The scattering length of the finite-range potential 1 − ln r in the s wave, bounded by its Born series

In the continuum in three dimensions, H = −∇² + g v(r) (ħ = 1, mass ½), with v(r) = 1 − ln r for r < 1 and v = 0 beyond. At zero energy and ℓ = 0 the radial function R approaches 1 − a/r. How tightly do N Born terms confine a at g = 20 and g = −1.04, and what changes with ℓ = 1?

Bounds are rounded outwards (lower ones down, upper ones up), as is the limit on the eigenvalues x, but coefficients in formulas go to the nearest. Percentages, except shares of μ, come from the printed numbers.

Expand R = Σ(−g)ⁿfₙ from the free solution f₀ = 1. Later orders are bounded and solve −fₙ₊₁″ − 2fₙ₊₁′/r = v fₙ with fₙ₊₁′(1) = −fₙ₊₁(1). Then a = m₀g − m₁g² + m₂g³ − …, with mₙ = fₙ₊₁(1).

v f₀ = 1 − ln(r)
f₁ = 3/4 − 11r²/36 + r² ln(r)/6
m₀ = 4/9 ≈ 0.4444444
v f₁ = 3/4 − 3 ln(r)/4 − 11r²/36 + 17r² ln(r)/36 − r² ln²(r)/6
f₂ = 65/144 − 11r²/48 + r² ln(r)/8 + 32r⁴/1125 − 7r⁴ ln(r)/225 + r⁴ ln²(r)/120
m₁ = 94/375 ≈ 0.2506667
v f₂ = 65/144 − 65 ln(r)/144 − 11r²/48 + 17r² ln(r)/48 − r² ln²(r)/8 + 32r⁴/1125 − 67r⁴ ln(r)/1125 + 71r⁴ ln²(r)/1800 − r⁴ ln³(r)/120
f₃ = 254671/972000 − 715r²/5184 + 65r² ln(r)/864 + 8r⁴/375 − 7r⁴ ln(r)/300 + r⁴ ln²(r)/160 − 1184749r⁶/933508800 + 231719r⁶ ln(r)/111132000 − 1189r⁶ ln²(r)/1058400 + r⁶ ln³(r)/5040
m₂ = 3504232/24310125 ≈ 0.1441470
m₃ ≈ 0.08308761, m₄ ≈ 0.04790745, m₅ ≈ 0.02762413, m₆ ≈ 0.01592856

These are moments of a positive measure μ on the eigenvalues x of the Birman–Schwinger kernel K = √v (−∇²)⁻¹ √v, and a = ∫ g dμ/(1 + gx). Here Tr K = 3/4 = 0.75, which exceeds each x, so 0 < x < 1/1.33. For g > −1.33, Jensen's inequality for dμ shows that (4g/9)/(1 + 141g/250) is below a for repulsion and above it for attraction. For x dμ it gives a ≤ 4g/9 − (94g²/375)/(1 + 0.575055g). For (1 − 1.33x)dμ, whose mean is (m₁ − 1.33m₂)/(m₀ − 1.33m₁) ≈ 0.530815, it gives a ≥ 0.377727g/(1 + 0.530815g) + 0.0667175g/(1 + 100g/133). With m₀m₂ − m₁² ≈ 0.0012316, m₀m₃ − m₁m₂ ≈ 0.00079498 and m₁m₃ − m₂² ≈ 0.000048933, the two-point Gauss rule sharpens the first formula to (4g/9 + 0.0362229g²)/(1 + 0.645502g + 0.0397321g²). Decimals are shown rounded, while these formulas, the Born sums and the bounds use unrounded ones. The tables use such rules for N moments, fixing nodes at the ends of the range as needed (Radau, Lobatto), and gaps are relative to a as found by direct integration.

At g = 20 the series diverges, its radius being below m₀/m₁ ≈ 1.773:
N | Born sum | lower | upper | gap
1 | 8.889 | 0.554 | 8.89 | 1060%
2 | −91.38 | 0.723 | 2.64 | 243%
3 | 1062 | 0.733 | 0.869 | 17%
4 | −12230 | 0.7844 | 0.856 | 9.1%
5 | 141100 | 0.7847 | 0.7896 | 0.62%
6 | −1627000 | 0.787985 | 0.7895 | 0.19%
7 | 1.876×10⁷ | 0.787992 | 0.788094 | 0.013%
Direct integration (uncertified) gives 0.788075, so the upper bound has 95% of the slack at N = 4. The hard sphere's a ≤ 1 beats the upper bound up to N = 2.

At g = −1.04 the sector has no bound state, since 1.04 < 1.33:
N | Born sum | lower | upper | gap
1 | −0.4622 | −2.12 | −0.46 | 146%
2 | −0.7333 | −1.71 | −1.117 | 52%
3 | −0.8955 | −1.196 | −1.1367 | 5.2%
4 | −0.9927 | −1.1432 | −1.138276 | 0.43%
5 | −1.051 | −1.138339 | −1.13829032 | 0.0043%
Direct integration (uncertified) gives −1.13829068, so the four-term sum misses by 13% and the Gauss rule by 0.0013%.

With ℓ = 1, R approaches r − a/r², R/r = Σ(−g)ⁿfₙ, f₀ = 1 and −fₙ₊₁″ − 4fₙ₊₁′/r = v fₙ with fₙ₊₁′(1) = −3fₙ₊₁(1):
v f₀ = 1 − ln(r)
f₁ = 1/4 − 17r²/100 + r² ln(r)/10
m₀ = 2/25 = 0.08
v f₁ = 1/4 − ln(r)/4 − 17r²/100 + 27r² ln(r)/100 − r² ln²(r)/10
f₂ = 1/24 − 17r²/400 + r² ln(r)/40 + 1469r⁴/137200 − 61r⁴ ln(r)/4900 + r⁴ ln²(r)/280
m₁ = 254/25725 ≈ 0.009873664
v f₂ = 1/24 − ln(r)/24 − 17r²/400 + 27r² ln(r)/400 − r² ln²(r)/40 + 1469r⁴/137200 − 3177r⁴ ln(r)/137200 + 157r⁴ ln²(r)/9800 − r⁴ ln³(r)/280
f₃ = 787/129600 − 17r²/2400 + r² ln(r)/240 + 1469r⁴/548800 − 61r⁴ ln(r)/19600 + r⁴ ln²(r)/1120 − 32101r⁶/90016920 + 30851r⁶ ln(r)/50009400 − 1117r⁶ ln²(r)/3175200 + r⁶ ln³(r)/15120
m₂ = 73664/56260575 ≈ 0.001309336
m₃ ≈ 0.0001767347
Now Tr K = 1/4 = 0.25 and Tr K² = 1/48 ≈ 0.020833, so 0 < x < 1/6.9. For g > −6.9, 0.0231770g/(1 + 78694g/1113183) + 0.0568230g/(1 + 10g/69) ≤ a ≤ 2g/25 − (254g²/25725)/(1 + 36832g/277749). At g = 20 that is 0.483 ≤ a ≤ 0.519, around the integrated 0.4973, a gap of 7.2% instead of 17%. The Gauss rule (2g/25 + 0.00347314g²)/(1 + 0.166835g + 0.00422421g²) gives a ≥ 0.4960. Numerically, the largest x is 1/7.357 instead of 1/1.734, and its share of μ 88% instead of 98%.